The one-dimensional exponential model of Li–H

Four electrons on a continuous line repel by w(r) = exp(−r/2), in atomic units. Fixed nuclei of charges 3 and 1 at x = −0.75 and 0.75 attract each with v(x) = −3 exp(−|x + 0.75|/2) − exp(−|x − 0.75|/2). E is the lowest singlet. Nuclear repulsion is not included.

Bounds, including those on v, orbital energies and Onsager's cost, are rounded outwards (lower ones down, upper ones up). Gaps and the percentage recovered come from the printed numbers.

Cutting the line at ±13 with Neumann conditions can only lower E, and v ≥ −0.008 outside. With one, two, three or four electrons out there, their repulsion dropped and the rest bounded as below, the energy is at least −5.236 − 0.008 = −5.244, −4.507 − 2 × 0.008 = −4.523, −2.594 − 3 × 0.008 = −2.618 or −4 × 0.008 = −0.032. So a lower bound for |x| < 13 holds on the whole line, up to −5.244.

At the nuclei, v(−0.75) = −3 − exp(−0.75) = −3.472 and v(0.75) = −3 exp(−0.75) − 1 = −2.417. Inside the cuts, orbitals 1 to 5 have energies of at least −2.594, −1.646, −1.008, −0.576, −0.291. Dropping w gives E ≥ −2 × 2.594 − 2 × 1.646 = −8.480.

Onsager: w is positive definite, so the four electrons with countercharges 1.7 and 1 at −0.75 and 0.75 have energy ≥ 0, self-terms included. In place of their repulsion, v becomes −1.3 exp(−|x + 0.75|/2), at a cost of ½(4 + 1.7² + 1²)w(0) + 1.7w(1.5) ≤ 4.749. The new levels inside the cuts give E ≥ −2 × 0.792 − 2 × 0.293 − 4.749 = −6.919, recovering 53% of w's effect (about 2.95).

A preliminary trial state gives E ≤ −5.52. Bazley's inequality w ≥ P[P(w + c)⁻¹P]⁻¹P − c holds for any projection P and shift c > 0. If P keeps the orbital products with energy under the cutoff −5.52 + 6c, all others stay at or above −5.52, and a finite matrix gives the bound. Projected singly, the pairs in the orbitals (1,1,2,2), even or odd under exchange, would trade means for harmonic means:
pair | number | ⟨w⟩ | 1/⟨1/(w + 0.1)⟩ − 0.1
(1,1) even | 1 | 0.699 | 0.646
(1,2) odd | 3 | 0.543 − 0.097 ≈ 0.446 | 0.398
(1,2) even | 1 | 0.543 + 0.097 ≈ 0.640 | 0.567
(2,2) even | 1 | 0.525 | 0.404
First order is about −8.480 + 0.699 + 3 × 0.446 + 0.640 + 0.525 ≈ −5.278. The cutoff −4.92 keeps 104 singlets and gives −5.551. The best trial state's main configurations in the first eight orbitals have these uncertified weights.
orbitals | energy | in that matrix's lowest state | in the best trial state
(1,1,2,2) | −2 × 2.594 − 2 × 1.646 = −8.480 | 0.7190 | 0.7111
(1,1,2,4) | −2 × 2.594 − 1.646 − 0.576 = −7.410 | 0.2138 | 0.2180
(1,2,2,3) | −2.594 − 2 × 1.646 − 1.008 = −6.894 | 0.0290 | 0.0307
(1,1,3,3) | −2 × 2.594 − 2 × 1.008 = −7.204 | 0.0262 | 0.0266
(1,1,4,4) | −2 × 2.594 − 2 × 0.576 = −6.340 | 0.0054 | 0.0057
(1,2,3,4) | −2.594 − 1.646 − 1.008 − 0.576 = −5.824 | 0.0014 | 0.0019
(1,1,3,5) | −2 × 2.594 − 1.008 − 0.291 = −6.487 | 0.0019 | 0.0018
all others | – | 0.0033 | 0.0042

Rayleigh–Ritz with walls at ±13 gives upper bounds, and gaps are relative to w's effect, 2.95.
c | cutoff | Neumann states | lower | upper | gap | time
0.1 | −4.92 | 104 | −5.551 | −5.524 | 0.92% | 0.097 s
0.3 | −3.72 | 337 | −5.537 | −5.526 | 0.37% | 0.20 s
0.5 | −2.52 | 933 | −5.5322 | −5.5268 | 0.18% | 0.56 s
So −5.5322 ≤ E ≤ −5.5268. The trial state has ⟨Σw⟩ ≈ 2.60 and largest natural occupations 1.995, 1.933, 0.062, 0.008, with 2.35 and 1.65 electrons nearest to x = −0.75 and 0.75.

Moving the two nuclei gives:
distance | nuclear repulsion | that plus E
0.5 | 3w(0.5) = 2.3364 | [−3.514, −3.502]
1 | 3w(1) = 1.8196 | [−3.892, −3.880]
1.5 | 3w(1.5) = 1.4170997 | [−4.1152, −4.1097]
2 | 3w(2) = 1.1036 | [−4.2464, −4.2367]
3 | 3w(3) = 0.6694 | [−4.3276, −4.3185]
The total falls at each step outwards.